Blume–Capel model on the oblique lattice, with J₁, J₂, J₃, J₄ and D

The infinite oblique lattice consists of the integer points (x, y), with metric R² = 3x² + 2xy + 4y². Each site has a spin S = 0 or ±1, and H = Σ J SᵢSⱼ + Σ D Sᵢ², counting each pair once, with couplings labelled by symmetry class.

class | R² | example | pairs per site
1 | 3 | (0,0) to (1,0) | 1
2 | 4 | (0,0) to (0,1) | 1
3 | 5 | (1,0) to (0,1) | 1
4 | 9 | (0,0) to (1,1) | 1

Bound the ground-state energy per site, E₀, for (J₁, J₂, J₃, J₄, D) = (−3, −1, 2, −1, 1), (10, −3, −6, 4, 7), (10, 2, 6, −11, 14) and (8, −6, −1, −6, 6).

With spatial averages Q = ⟨S²⟩ and C = ⟨SᵢSⱼ⟩, the energy per site is E = J₁C₁ + J₂C₂ + J₃C₃ + J₄C₄ + DQ. An inequality that holds in every state of a small cluster can be averaged over all the cluster's symmetry images. That makes it a linear constraint on these moments in any configuration, periodic or not. Below, a, b, c, … are the values on a cluster's sites, in order, and brackets give the classes of their pairs. Each step adds a constraint that the last optimum violates, and minimizes E again. The steps were picked from a wider search, with the final certificate known.

For (−3, −1, 2, −1, 1), E = Q − 3C₁ − C₂ + 2C₃ − C₄. Term by term, E ≥ −7 at the moments (Q, C₁, C₂, C₃, C₄) = (0, 1, 1, −1, 1).
On the pair a (0,0), b (1,1) [in class 4], the integer N = a−b has ⟨N⟩ = 0 and ⟨N²⟩ = 2Q − 2C₄, so N(N−1) ≥ 0 gives L₁ = Q − C₄ ≥ 0. It was −1 at the last optimum; now linear programming gives E ≥ −6 at (0, 1, 1, −1, 0).
On the triangle a (0,0), b (1,0), c (0,1) [ab in class 1; ac in 2; bc in 3], a² + b² − 2ab − ac + bc ≥ 0 in all 3³ states, so L₂ = 2Q − 2C₁ − C₂ + C₃ ≥ 0. It was −4; now E ≥ −4 at (1, 1, −1, −1, 1).
On (0,0), (1,0), (1,1) [ab in 1; bc in 2; ac in 4], a² + c² − ab − 2ac + bc ≥ 0 in all 3³ states, so L₃ = 2Q − C₁ + C₂ − 2C₄ ≥ 0. It was −2; now E ≥ −10/3 at (1, 1/3, 1/3, −1, 1).
On the sites of L₂, b² + c² − ab − ac + 2bc ≥ 0 in all 3³ states, so L₄ = 2Q − C₁ − C₂ + 2C₃ ≥ 0. It was −2/3; now E ≥ −3 at (1, 1, −1, −1, 0).
On the sites of L₃, −ab − ac + bc ≥ −1 in all 3³ states, so L₅ = 1 − C₁ + C₂ − C₄ ≥ 0. It was −1, but (1, 1/2, 1/2, −1/2, 1) still reaches −3.
On the sites of L₂, −ab − ac + bc ≥ −1 in all 3³ states, so L₆ = 1 − C₁ − C₂ + C₃ ≥ 0. It was −1/2; now E ≥ −9/4 at (3/4, 1/2, 0, −1/2, 1/2).
The certificate is E + 9/4 = (1/4)L₂ + (1/8)L₃ + (1/8)L₄ + (3/4)L₅ + (3/2)L₆, in which no term is negative. From above, a search of periodic cells suggests S = 0 where x − 2y ≡ 0, 4 mod 8; S = −1 for 1, 2, 3; otherwise S = +1 (8-site cell). Per cell SᵢSⱼ sums to 4 over 8, 0 over 8, −4 over 8 and 4 over 8 pairs, which matches the optimum, so E₀ = −9/4.
Relative to the ordering energy (a uniformly random configuration’s energy minus this one’s), 2/3 + 9/4 = 35/12, the gap went 163%, 129%, 60%, 37%, 26%, 26%, 0, and dropping one constraint reopens it to 8.6% (L₂), 1.2% (L₃), 2.9% (L₄), 26% (L₅) or 26% (L₆). For general couplings the multipliers are (2J₄ + D − 2J₁ − 2J₃)/4 on L₂, (2J₁ − 4J₂ − 2J₃ − 6J₄ + D)/8 on L₃, (2J₁ + 4J₂ + 6J₃ + 2J₄ + D)/8 on L₄, (4J₂ + 2J₃ + 2J₄ − 2J₁ − D)/4 on L₅ and (−2J₂ − 2J₄ − D)/2 on L₆. Varying D alone, the proof holds for 0 ≤ D ≤ 4. Below 0 the structure is beaten by S = −1 where y ≡ 0 mod 2; otherwise S = +1 (2-site cell), with moments (1, 1, −1, −1, −1). Above 4 it is beaten by S = 0 everywhere, with moments (0, 0, 0, 0, 0).

For (10, −3, −6, 4, 7), E = 7Q + 10C₁ − 3C₂ − 6C₃ + 4C₄. With L₁ to L₆, E ≥ −23 at (0, −1, 1, 1, −1).
On (1,0), (0,1) [in class 3], (b−a)(b−a−1) ≥ 0 gives L₇ = Q − C₃ ≥ 0. It was −1; now E ≥ −17 at (0, −1, 1, 0, −1).
On (0,0), (0,1) [in class 2], (a−b)(a−b−1) ≥ 0 gives L₈ = Q − C₂ ≥ 0. It was −1; now E ≥ −16 at (1, −1, 1, 1, −1).
On the sites of L₂, a² + b² + 2ab − ac − bc ≥ 0 in all 3³ states, so L₉ = 2Q + 2C₁ − C₂ − C₃ ≥ 0. It was −2; now E ≥ −10 at (1, −1, −1, 1, −1).
On the sites of L₃, a² + c² + ab + 2ac + bc ≥ 0 in all 3³ states, so L₁₀ = 2Q + C₁ + C₂ + 2C₄ ≥ 0. It was −2; now E ≥ −22/3 at (1, −1/3, 1/3, 1, −1).
On the sites of L₂, ab − ac − bc ≥ −1 in all 3³ states, so L₁₁ = 1 + C₁ − C₂ − C₃ ≥ 0. It was −2/3; now E ≥ −6 at (1, −1, −1, 1, 0).
On the sites of L₃, ab + ac + bc ≥ −1 in all 3³ states, so L₁₂ = 1 + C₁ + C₂ + C₄ ≥ 0. It was −1; now E ≥ −34/7 at (5/7, −3/7, −1/7, 5/7, −3/7).
On the sites of L₂, b² + c² + ab − ac − 2bc ≥ 0 in all 3³ states, so L₁₃ = 2Q + C₁ − C₂ − 2C₃ ≥ 0. It was −2/7; now E ≥ −19/4 at (3/4, −1/2, 0, 1/2, −1/2).
The certificate is E + 19/4 = (7/4)L₉ + (11/8)L₁₀ + (7/2)L₁₁ + (5/4)L₁₂ + (3/8)L₁₃. Take S = 0 where x − 2y ≡ 0, 4 mod 8; S = −1 for 1, 3, 6; otherwise S = +1 (8-site cell). Per cell SᵢSⱼ sums to −4 over 8, 0 over 8, 4 over 8 and −4 over 8 pairs, which matches the optimum, so E₀ = −19/4.
Relative to the ordering energy, 14/3 + 19/4 = 113/12, the gap went 194%, 130%, 119%, 56%, 27%, 13%, 1.1%, 0, and dropping one constraint reopens it to 20% (L₉), 9.7% (L₁₀), 19% (L₁₁), 13% (L₁₂) or 1.1% (L₁₃). As Q = 3/4 + (1/4)L₉ + (1/8)L₁₀ − (1/2)L₁₁ − (1/4)L₁₂ + (1/8)L₁₃, any configuration within ε of E₀ has 3/4 − (1/5)ε ≤ Q ≤ 3/4 + (1/3)ε.

For (10, 2, 6, −11, 14), E = 14Q + 10C₁ + 2C₂ + 6C₃ − 11C₄. With L₁ to L₁₃, E ≥ −47/3 at (1/3, −1, −1/3, −1, 1/3).
On (0,0), (1,0) [in class 1], a² + b² + 2ab ≥ 0 in all 3² states, so L₁₄ = Q + C₁ ≥ 0. It was −2/3; now E ≥ −15 at (1, −1, −1, −1, 1).
On the sites of L₂, b² + c² + ab + ac + 2bc ≥ 0 in all 3³ states, so L₁₅ = 2Q + C₁ + C₂ + 2C₃ ≥ 0. It was −2; now E ≥ −11 at (1, −1, 1, −1, 1).
On the sites of L₃, a² + c² + ab − 2ac − bc ≥ 0 in all 3³ states, so L₁₆ = 2Q + C₁ − C₂ − 2C₄ ≥ 0. It was −2; now E ≥ −9 at (1, −1, −1, 0, 1).
On the sites of L₂, ab + ac + bc ≥ −1 in all 3³ states, so L₁₇ = 1 + C₁ + C₂ + C₃ ≥ 0. It was −1; now E ≥ −9/2 at (1/2, −1/2, −1/2, 0, 1/2).
On the sites of L₂, a² + b² + 2ab + ac + bc ≥ 0 in all 3³ states, so L₁₈ = 2Q + 2C₁ + C₂ + C₃ ≥ 0. It was −1/2; now E ≥ −4 at (2/3, −1/3, −1/3, −1/3, 2/3).
The certificate is E + 4 = L₃ + (1/2)L₁₅ + (9/2)L₁₆ + 4L₁₇ + L₁₈. Take S = −1 where x − y ≡ 0 mod 3; S = +1 for 2; otherwise S = 0 (3-site cell). Per cell SᵢSⱼ sums to −1 over 3, −1 over 3, −1 over 3 and 2 over 3 pairs, which matches the optimum, so E₀ = −4.
Relative to the ordering energy, 28/3 + 4 = 40/3, the gap went 88%, 83%, 53%, 38%, 3.8%, 0, and dropping one constraint reopens it to 2.1% (L₁₅), 53% (L₁₆), 15% (L₁₇) or 3.8% (L₁₈). Dropping just L₃ costs nothing. The simpler choice of S = −1 where x + y ≡ 0 mod 2; otherwise S = +1 (2-site cell) has moments (1, −1, −1, 1, 1), so the certificate's nonzero term is L₁₅ = 2, and it lies (1/2)·2 = 1 above the lower bound.

For (8, −6, −1, −6, 6), E = 6Q + 8C₁ − 6C₂ − C₃ − 6C₄. With L₁ to L₁₈, E ≥ −7 at (1, −1, 1, −1, 0).
On the sites of L₃, a² + b² + 2ab − ac − bc ≥ 0 in all 3³ states, so L₁₉ = 2Q + 2C₁ − C₂ − C₄ ≥ 0. It was −1; now E ≥ −13/3 at (1, −1/3, 1, −1/3, 1/3).
On the sites of L₃, ab − ac − bc ≥ −1 in all 3³ states, so L₂₀ = 1 + C₁ − C₂ − C₄ ≥ 0. It was −2/3; now E ≥ −3 at (3/5, −1/5, 3/5, 1/5, 1/5).
The certificate is E + 3 = L₉ + L₁₆ + L₁₉ + 3L₂₀. Take S = −1 where x + y ≡ 0 mod 2; otherwise S = +1 (2-site cell). Per cell SᵢSⱼ sums to −2 over 2, −2 over 2, 2 over 2 and 2 over 2 pairs, and the moments are (1, −1, −1, 1, 1), so E₀ = −3.
Relative to the ordering energy, 4 + 3 = 7, the gap went 57%, 19%, 0, and dropping one constraint reopens it to 3.6% (L₁₆), 7.1% (L₁₉) or 19% (L₂₀). Dropping just L₉ costs nothing. The simpler choice of S = 0 everywhere has moments (0, 0, 0, 0, 0), so the certificate's nonzero term is L₂₀ = 1, and it lies 3·1 = 3 above the lower bound.

The searches whose results were kept took 0.3 s.